Building the Kantorovich potential of six electrons on 7 sites of a face-centred cubic lattice

A finite lattice model has six electrons, at most two per site. With coordinates in units of 1/√2, the sites are A (1,1,0), B (2,2,0), C (0,1,1), D (2,1,1), E (2,0,2), F (1,1,2), G (0,2,2). The Coulomb pair energy 100/r is rounded to w = 100, 71, 58, 50 at squared distances r² = 1, 2, 3, 4. A pair on one site has w = 150. The mean occupations are ρ = A 0.4, B 0.7, C 0.8, D 0.7, E 1, F 1.2, G 1.2. A plan is a mixture of configurations (lists of occupied sites) with these means, and V is the least mean repulsion of any plan. No quantum state with these occupations has less.

The pair energies are
    A   B   C   D   E   F   G
A 150 100 100 100  58  71  58
B     150  58 100  50  58  50
C         150  71  58 100 100
D             150 100 100  58
E                 150 100  50
F                     150 100
G                         150

Given any potential u on the sites, call a configuration's repulsion minus its sum of u its net energy. If c is the lowest of the 357 net energies, averaging gives V ≥ c + Σ u_i ρ_i. Start from the Hartree potential Σ_j w_ij ρ_j, rounded: u = A 493, B 441, C 548, D 561, E 505, F 619, G 529. The lowest is BCDEFG, with c = 1153 − 441 − 548 − 561 − 505 − 619 − 529 = −2050, so V ≥ −2050 + 3219.6 = 1169.6.

If every lowest configuration has at most k electrons in a set S, but ρ(S) > k, raising u on S by δ gains δ(ρ(S) − k), until a fuller configuration ties. Each step scans many sets for an S with a large gain. It lists the configurations that are lowest, then one that ties with them soonest and its present net energy.
1. S = ACFG has ρ = 3.6 but gets 3 from BCDEFG. ABEFFG has 4 there, at 1174 − 493 − 441 − 505 − 619 − 619 − 529 = −2032, so δ = 18. Now u = (511, 441, 566, 561, 505, 637, 547), c = −2104, V ≥ 1180.4.
2. S = G has ρ = 1.2 but gets 1 from ABEFFG, BCDEFG. ADEFGG has 2 there, at 1211 − 511 − 561 − 505 − 637 − 547 − 547 = −2097, so δ = 7. Now u = (511, 441, 566, 561, 505, 637, 554), c = −2111, V ≥ 1181.8.
3. S = ABCG has ρ = 3.1 but gets 3 from ABEFFG, ADEFGG, BCDEFG. ABCEFG has 4 there, at 1111 − 511 − 441 − 566 − 505 − 637 − 554 = −2103, so δ = 8. Now u = (519, 449, 574, 561, 505, 637, 562), c = −2135, V ≥ 1182.6.
4. S = CFG has ρ = 3.2 but gets 3 from ABCEFG, ABEFFG, ADEFGG, BCDEFG. BCEFFG has 4 there, at 1232 − 449 − 574 − 505 − 637 − 637 − 562 = −2132, so δ = 3. Now u = (519, 449, 577, 561, 505, 640, 565), c = −2144, V ≥ 1183.2.
5. S = ACDF has ρ = 3.1 but gets 3 from ABCEFG, ABEFFG, ADEFGG, BCDEFG, BCEFFG. ACDEFG has 4 there, at 1224 − 519 − 577 − 561 − 505 − 640 − 565 = −2143, so δ = 1. Now u = (520, 449, 578, 562, 505, 641, 565), c = −2147, V ≥ 1183.3.

The lowest configurations can now be mixed into ρ, and such a plan attains the bound:
probability | configuration | repulsion | sum of u
0.4 | BCDEFG | 1153 | 3300
0.2 | ADEFGG | 1211 | 3358
0.2 | BCEFFG | 1232 | 3379
0.1 | ABCEFG | 1111 | 3258
0.1 | ACDEFG | 1224 | 3371
Hence V = 0.4·1153 + 0.2·1211 + 0.2·1232 + 0.1·1111 + 0.1·1224 = 1183.3, which is 426.4 below the mean field, ½Σ_ij w_ij ρ_i ρ_j = 1609.7. Relative to that 426.4, the gap was 3.2% initially, 0.68% after step 1, 0.16% after step 3 and 0.023% after step 4.

An error in the potential leaves the bound valid, at this price:
change | a lowest configuration | change in c | change in Σ u_i ρ_i | loss
u_F + 5 | ABEFFG | −10 | 6 | 4
u_F − 5 | ABCEFG | 5 | −6 | 1
u_G + 5 | ADEFGG | −10 | 6 | 4
u_G − 5 | ABCEFG | 5 | −6 | 1
u_E + 5 | ABCEFG | −5 | 5 | 0
u_E − 5 | ABCEFG | 5 | −5 | 0
u_C + 5 | ABCEFG | −5 | 4 | 1
u_C − 5 | ABEFFG | 0 | −4 | 4